A two-dimensional donor in a 135° sector with a harmonic potential: hypervirial bounds

In effective atomic units, H = −½∇² − 1/r + 8r² acts in the 2D continuum region r < 1, 0 < φ < 3π/4, with ψ = 0 at r = 1 and ψ = 0 on the flat part of the boundary. The wave function is regular at r = 0. Use moments of the density to locate E, the lowest level with the angular factor sin(4φ/3), and its force on the wall at r = R = 1, meaning −∂E/∂R at fixed potential. Levels are counted within that sector.

Bounds, including intermediate ones, are rounded outwards (lower ones down, upper ones up), and the e at which the search starts is rounded down. Gaps come from the printed numbers.

With r = x and e = 2E, u = √r × (radial function) obeys −u″ + Qu = eu, where Q = (55/36)/x² − 2/x + 16x². Let ∫u² dx = 1 and w = u′(1)². For g(0) = 0, the commutator with g∂ + ∂g gives ⟨Dg⟩ = g(1)w, where Dg = ½g‴ + 2(e − Q)g′ − Q′g. So
  g = x: w = 2e + 2⟨1/x⟩ − 64⟨x²⟩
  g = x²: w = 4e⟨x⟩ − (55/18)⟨1/x⟩ + 6 − 96⟨x³⟩
  g = x³: w = 6e⟨x²⟩ − 28/9 + 10⟨x⟩ − 128⟨x⁴⟩
  g = x⁴: w = 8e⟨x³⟩ + (17/6)⟨x⟩ + 14⟨x²⟩ − 160⟨x⁵⟩
  g = x⁵: w = 10e⟨x⁴⟩ + (160/9)⟨x²⟩ + 18⟨x³⟩ − 192⟨x⁶⟩
  g = x⁶: w = 12e⟨x⁵⟩ + (805/18)⟨x³⟩ + 22⟨x⁴⟩ − 224⟨x⁷⟩
  g = x⁷: w = 14e⟨x⁶⟩ + (260/3)⟨x⁴⟩ + 26⟨x⁵⟩ − 256⟨x⁸⟩
  g = x⁸: w = 16e⟨x⁷⟩ + (2639/18)⟨x⁵⟩ + 30⟨x⁶⟩ − 288⟨x⁹⟩
If Dg > 0 inside and g(1) ≤ 0, the two sides have opposite signs, so no level has that e. Dg is linear in e, so checking two energies excludes all between. The windows below are placed knowing the levels, from local-energy bounds.

The term 8r² is at least 0. Removing the wall at r = 1 lowers every level, to the Coulomb level n = 4/3 + 1/2 = 11/6, so E ≥ −1²/(2·(11/6)²) ≥ −0.1488. The search therefore starts at e = −1.

g = x − 2x² + x³ has g(1) = 0 and
  x·Dg = e(2x − 8x² + 6x³) + 73/9 − (136/9)x + 10x² − 64x³ + 192x⁴ − 128x⁵.
At e = −1 that is 73/9 − (154/9)x + 18x² − 70x³ + 192x⁴ − 128x⁵, which stays above 2.9 on 0 < x < 1, coming closest near x = 1.
At e = 9 that is 73/9 + (26/9)x − 62x² − 10x³ + 192x⁴ − 128x⁵, which stays above 0.29 on 0 < x < 1, coming closest near x = 0.59.
This excludes −1 ≤ e ≤ 9.

g = 3x − 4x² − 6x³ + 7x⁴ has g(1) = 0 and
  x·Dg = e(6x − 16x² − 36x³ + 56x⁴) + 164/9 − (16/3)x − (241/6)x² − 94x³ + 384x⁴ + 768x⁵ − 1120x⁶.
At e = 9 that is 164/9 + (146/3)x − (1105/6)x² − 418x³ + 888x⁴ + 768x⁵ − 1120x⁶, which stays above 0.72 on 0 < x < 1, coming closest near x = 1.
At e = 12 that is 164/9 + (200/3)x − (1393/6)x² − 526x³ + 1056x⁴ + 768x⁵ − 1120x⁶, which stays above 0.26 on 0 < x < 1, coming closest near x = 0.50.
This excludes 9 ≤ e ≤ 12.

g = 2x + x² − 47x³ + 102x⁴ − 81x⁵ + 23x⁶ has g(1) = 0 and
  x·Dg = e(4x + 4x² − 282x³ + 816x⁴ − 810x⁵ + 276x⁶) + 17/18 + (1370/9)x − 181x² − 140x³ − (9457/18)x⁴ + 6522x⁵ − 16320x⁶ + 15552x⁷ − 5152x⁸.
At e = 12 that is 17/18 + (1802/9)x − 133x² − 3524x³ + (166799/18)x⁴ − 3198x⁵ − 13008x⁶ + 15552x⁷ − 5152x⁸, which stays above 0.94 on 0 < x < 1, coming closest near x = 0.
At e = 14 that is 17/18 + (1874/9)x − 125x² − 4088x³ + (196175/18)x⁴ − 4818x⁵ − 12456x⁶ + 15552x⁷ − 5152x⁸, which stays above 0.14 on 0 < x < 1, coming closest near x = 0.49.
This excludes 12 ≤ e ≤ 14.

g = x − x² − 61x³ + 151x⁴ + 310x⁵ − 1498x⁶ + 2035x⁷ − 1207x⁸ + 270x⁹ has g(1) = 0 and
  x·Dg = e(2x − 4x² − 366x³ + 1208x⁴ + 3100x⁵ − 17976x⁶ + 28490x⁷ − 19312x⁸ + 4860x⁹) + 91/18 + (1654/9)x − (1093/6)x² + (68050/9)x³ − (551861/9)x⁴ + (453656/3)x⁵ − (2667773/18)x⁶ − 34290x⁷ + 344732x⁸ − 520960x⁹ + 347616x¹⁰ − 86400x¹¹.
At e = 29 that is 91/18 + (2176/9)x − (1789/6)x² − (27476/9)x³ − (236573/9)x⁴ + (723356/3)x⁵ − (12051245/18)x⁶ + 791920x⁷ − 215316x⁸ − 380020x⁹ + 347616x¹⁰ − 86400x¹¹, which stays above 0.17 on 0 < x < 1, coming closest near x = 0.59.
At e = 36 that is 91/18 + (2302/9)x − (1957/6)x² − (50534/9)x³ − (160469/9)x⁴ + (788456/3)x⁵ − (14316221/18)x⁶ + 991350x⁷ − 350500x⁸ − 346000x⁹ + 347616x¹⁰ − 86400x¹¹, which stays above 2.2 on 0 < x < 1, coming closest near x = 0.72.
This excludes 29 ≤ e ≤ 36.

Local-energy bounds show that the lowest level is the only one between e = 14 and 29, with the next Δ ≈ 37.0 higher. For each degree of g, linear programs extend chains of excluded windows inwards from those two values until the steps become small, each aimed part of the way to the known level and checked exactly. On what is left, any g with g(1) = 1 puts w between the extremes of Dg.
degree | new windows | e ≥ | e ≤ | gap/Δ | w ≥ | w ≤ | seconds
4 | 0 | 14 | 29 | 0.41 | 4 | 41 | 0.07
6 | 1 | 14 | 29 | 0.41 | 13 | 41 | 0.09
8 | 14 | 19.1 | 22.1 | 0.081 | 22.0 | 27.3 | 0.3
10 | 13 | 19.68 | 19.83 | 0.0041 | 22.98 | 23.23 | 0.4
12 | 13 | 19.7668 | 19.7741 | 2.0e-4 | 23.117 | 23.131 | 0.5
14 | 13 | 19.77017 | 19.77048 | 8.4e-6 | 23.12341 | 23.12396 | 0.7
The best of these give 9.88508 ≤ E ≤ 9.88524, and the force w/(2R³) = w/2 lies between 11.56170 and 11.56198.

The eigenfunction has e ≈ 19.77, ⟨1/x⟩ ≈ 2.070, ⟨x⟩ ≈ 0.5429 and ⟨x²⟩ ≈ 0.3212 (uncertified), so the first relation reads w ≈ 39.54 + 4.14 − 20.56 ≈ 23.1.